Weighted clusters for the transverse-field Ising ferromagnet on a four-coordinated tetragonal net, J = (−1, −0.8, −0.8), h = 2.5

Spins 1/2 with Pauli matrices X, Y, Z sit on an infinite four-coordinated tetragonal net. Its 3D cell has four sites (A1 to A4), and A3(0,1,−1) is A3 shifted by (0,1,−1) cells. Each cell's eight bonds form three symmetry classes:
class 1, J₁ = −1: A1–A3(0,1,−1), A1–A4, A2–A3, A2–A4(0,−1,−1) (making chains)
class 2, J₂ = −0.8: A1–A2, A3–A4(1,−1,0) (making dimers)
class 3, J₃ = −0.8: A1–A2(1,0,0), A3–A4(1,0,0) (making dimers)
H = Σ J ZᵢZⱼ − h Σ Xᵢ counts each bond once, with h = 2.5. Bound the ground-state energy per site, e.

Bounds are rounded outwards (lower ones down, upper ones up). Gaps and percentages come from the printed numbers.

Let z₁, z₂, z₃ be the means of ⟨ZZ⟩ over each class and x that of ⟨X⟩ over the sites. Then e = −z₁ − 0.4 z₂ − 0.4 z₃ − 2.5 x. A site's X term anticommutes with its half of its bonds, of norm 1.8. Their squares add, so e ≥ −√(2.5² + 1.8²) ≥ −3.0806.

Any state bounds e from above. These repeat a unit along the given cell vectors, perhaps with commuting or disjoint gates on top, so that interval arithmetic can evaluate them on the infinite lattice.
optimized unit | repeated by | e ≤
four unentangled spins | (1,0,0) (0,1,0) (0,0,1) | −2.6680
four spins with 8 commuting gates exp(−iθSᶻSᶻ), one a bond, in local axes | (1,0,0) (0,1,0) (0,0,1) | −2.7047
one 16-site cluster | (1,1,0) (1,0,−2) (1,−1,0) | −2.6887
one 16-site cluster joined by two 4-site, two 3-site and one 2-site gate | (1,1,−1) (1,0,1) (1,−1,−1) | −2.7014

For Anderson's cluster bound, spread one cell's total couplings, −4 for z₁, −1.6 for z₂, −1.6 for z₃ and −10 for x, over the matching terms in a cluster, to make an operator W. Averaged over its symmetry copies, ⟨W⟩ = 4e in the ground state, so e ≥ λ/4 for its lowest eigenvalue λ. The weights can be tuned, and other terms added with weights that cancel over equivalent places, since neither changes that average. These are five of 35 clusters tried with tuned weights, each the best trade-off of bound and simplicity in its size range, except III, picked as a weaker contrast:
I, A1 with its four neighbours and one further site: A1, A2, A2(1,0,0), A3(0,1,−1), A4, A4(1,0,−1)
II, a class-2 bond with its six neighbours: A1, A2, A3, A4, A1(−1,0,0), A2(1,0,0), A3(0,1,−1), A4(0,−1,−1)
III, a hexagon with two of its twelve neighbours: A1, A2, A3, A4(1,0,0), A1(1,0,0), A2(1,0,0), A3(0,1,0), A4(1,−1,0)
IV, A1 with its four neighbours and six further sites: A1, A2, A2(1,0,0), A3(0,1,−1), A4, A3, A4(1,0,−1), A1(−1,0,0), A3(−1,0,0), A4(0,−1,−1), A4(1,−1,−1)
V, A1 with its four neighbours and seven further sites: A1, A2, A2(1,0,0), A3(0,1,−1), A4, A3, A4(1,0,−1), A1(−1,0,0), A1(1,0,0), A3(−1,0,0), A4(0,−1,−1), A4(1,−1,−1)

The table has certified lower bounds on e, with the number of free weights in brackets. The gap is from a row's best bound to the best trial state's energy, relative to that energy's magnitude, 2.7047.
cluster | sites | bonds by class | equal weights | tuned weights | added pair terms | added three-site terms | gap | seconds
I | 6 | 2+2+1 | −2.9699 | −2.7925 (7) | −2.7865 (14) | −2.7865 (21) | 3.0% | 0.3
II | 8 | 4+1+2 | −2.9358 | −2.7701 (4) | −2.7701 (6) | none free | 2.4% | 0.3
III | 8 | 2+4+2 | −2.9793 | −2.8145 (5) | −2.8131 (15) | −2.8131 (29) | 4.0% | 0.6
IV | 11 | 5+2+3 | −2.9015 | −2.7580 (17) | −2.7466 (85) | not run | 1.5% | 38
V | 12 | 5+3+3 | −2.9003 | −2.7556 (19) | not run | not run | 1.9% | 9
On IV, tuned weights close 73% of the gap from −2.9015 and added pair terms 5.8%. The 6 sites of I beat the 8 of III by 0.0266.

Number the sites of II from 1 to 8. Each row's terms share its weight evenly.
for | terms | equal weight | mean in a ground state of that W | tuned weight
z₁ | 1–4, 2–3 | −2 | 0.486 | −2
z₁ | 1–7, 2–8 | −2 | 0.486 | −2
z₂ | 1–2 | −1.6 | 0.702 | −1.6
z₃ | 1–6, 2–5 | −1.6 | 0.413 | −1.6
x | 1, 2 | −2.5 | 0.575 | −7.3
x | 3, 4 | −2.5 | 0.864 | −1
x | 5, 6 | −2.5 | 0.903 | −0.7
x | 7, 8 | −2.5 | 0.864 | −1
Equal weights let x be 0.575 on site 1 but 0.903 on the equivalent site 5. Tuning gives these two terms the weights −3.7 and −0.35, and both means become 0.815 in a mixture of the tuned W's lowest states. With these rounded weights, interval Cholesky factorization proves W ≥ −11.0805, so e ≥ −2.7702. The table's −2.7701 comes from a separate certificate, with the weights tuned to seven decimals.

The best lower bound is the table's entry for IV with added pair terms, whose certificate isn't printed. So −2.7466 ≤ e ≤ −2.7047, which is 0.0367 to 0.0786 below the unentangled state's −2.6680. Quantum Monte Carlo on 864 sites at temperature 1/10 gives an uncertified −2.7089 ± 0.0006, 90% of the way from the lower bound to the upper.
uncertified mean | optimum of cluster IV | best trial state | difference × coefficient in e
z₁ | 0.4104 | 0.4598 | −0.0494
z₂ | 0.3706 | 0.4458 | −0.0301
z₃ | 0.3771 | 0.4458 | −0.0275
x | 0.8148 | 0.7553 | 0.1488
The last column adds up to 0.0418, which differs from cluster IV's gap of 0.0419 owing to rounding.

Retuning cluster IV, without added terms, at other values of h gives these bounds, beside its uncertified means:
h | e ≥ | z₁ | z₂ | z₃ | x
1 | −1.9405 | 0.92 | 0.92 | 0.92 | 0.28
1.5 | −2.1210 | 0.81 | 0.81 | 0.81 | 0.44
2 | −2.3894 | 0.63 | 0.60 | 0.61 | 0.64
3 | −3.1917 | 0.28 | 0.23 | 0.25 | 0.90
3.5 | −3.6536 | 0.22 | 0.17 | 0.19 | 0.94
4.5 | −4.6109 | 0.15 | 0.11 | 0.13 | 0.97
Used as a trial state at another h, the original ground state has energy e + (−x)(h − 2.5), which can't be below that row's bound. Since e ≤ −2.7047, h = 3.5 gives x ≤ (−3.6536 + 2.7047)/(−1) ≤ 0.949 and h = 2 gives x ≥ (−2.3894 + 2.7047)/0.5 ≥ 0.630.